The critical coupling of a confined well in three dimensions

A particle in three dimensions is kept in r < 1, with ∂ψ/∂n = −4ψ at r = 1. It has H = p² − λv, with ħ = 1 and v = 1/r − 1. Enclose the coupling λ₁ above which it has a negative level.

Bounds are rounded outwards (lower ones down, upper ones up), and β is rounded up. Gaps and percentages come from the rounded numbers as printed.

The lowest state f is radial. Here ∇²f = f″ + 2f′/r, with weight r². The wall sets f′(1) = −4f(1). Let G invert f ↦ −∇²f; here Grⁿ = ((n + 6)/4 − rⁿ⁺²)/((n + 2)(n + 3)). Then 1/λ₁ is the top eigenvalue of the positive Birman–Schwinger operator K = Gv. The trace of K is (Gv)(0) = 5/8 − 1/4 = 3/8, so λ₁ ≥ 8/3 > 2.666.

For f > 0 and g = Kf, −∇²g = vf, so Barta's inequality and the Rayleigh quotient of g give inf f/g ≤ λ₁ ≤ ∫vfg/∫vg². Integrals use ∫rⁿ = 1/(n + 3) with the weight.

With f = 1, vf = 1/r − 1 and g = (1/24)h, where h = 9 − 12r + 4r².
  (3 − 2r)²(f/g − 8/3) = 32r − 32r²/3 = r(32 − 32r/3) ≥ 0
  ∫vfh = 9/2 − 7 + 4 − 4/5 = 7/10
  ∫vh² = 81/2 − 99 + 108 − 312/5 + 56/3 − 16/7 = 731/210
So λ₁ ≥ 8/3 > 2.666 and λ₁ ≤ 24·(7/10)/(731/210) = 3528/731 < 4.827.

With f = 9 − 12r + 4r², vf = 9/r − 21 + 16r − 4r² and g = (1/120)h, where h = 277 − 540r + 420r² − 160r³ + 24r⁴.
  (277 − 540r + 420r² − 160r³ + 24r⁴)(f/g − 31/8) = 53/8 + 1305r/2 − 2295r²/2 + 620r³ − 93r⁴ = r(1 − r)[(1 − r)(434 − 93r) + 373/2] + 32r + 53/8 ≥ 0
  ∫vfh = 2493/2 − 3559 + 4888 − 20008/5 + 2076 − 4744/7 + 128 − 32/3 = 18799/210
  ∫vh² = 76729/2 − 375889/3 + 205860 − 213304 + 452368/3 − 74688 + 25760 − 53440/9 + 4128/5 − 576/11 = 2297749/990
So λ₁ ≥ 31/8 = 3.875 and λ₁ ≤ 120·(18799/210)/(2297749/990) < 4.629.

By the trace, K's other eigenvalues are at most 3/8 − 16084243/74444040 ≤ 0.16 = β. This f has ∫vf² = 81/2 − 99 + 108 − 312/5 + 56/3 − 16/7 = 731/210, and Temple's inequality for K gives λ₁ ≥ (∫vfg − β∫vf²)/(∫vg² − β∫vfg) = (18799/25200 − 0.16·(731/210))/(2297749/14256000 − 0.16·(18799/25200)) > 4.520.

So 4.520 ≤ λ₁ ≤ 4.629, a gap of 2.4% of λ₁ itself. Numerically (uncertified) λ₁ ≈ 4.6150. On the same scale the lower bounds 2.666, 2.666, 3.875 and 4.520 miss it by 42%, 42%, 16% and 2.1%, and the upper bounds 4.827 and 4.629 by 4.6% and 0.30%.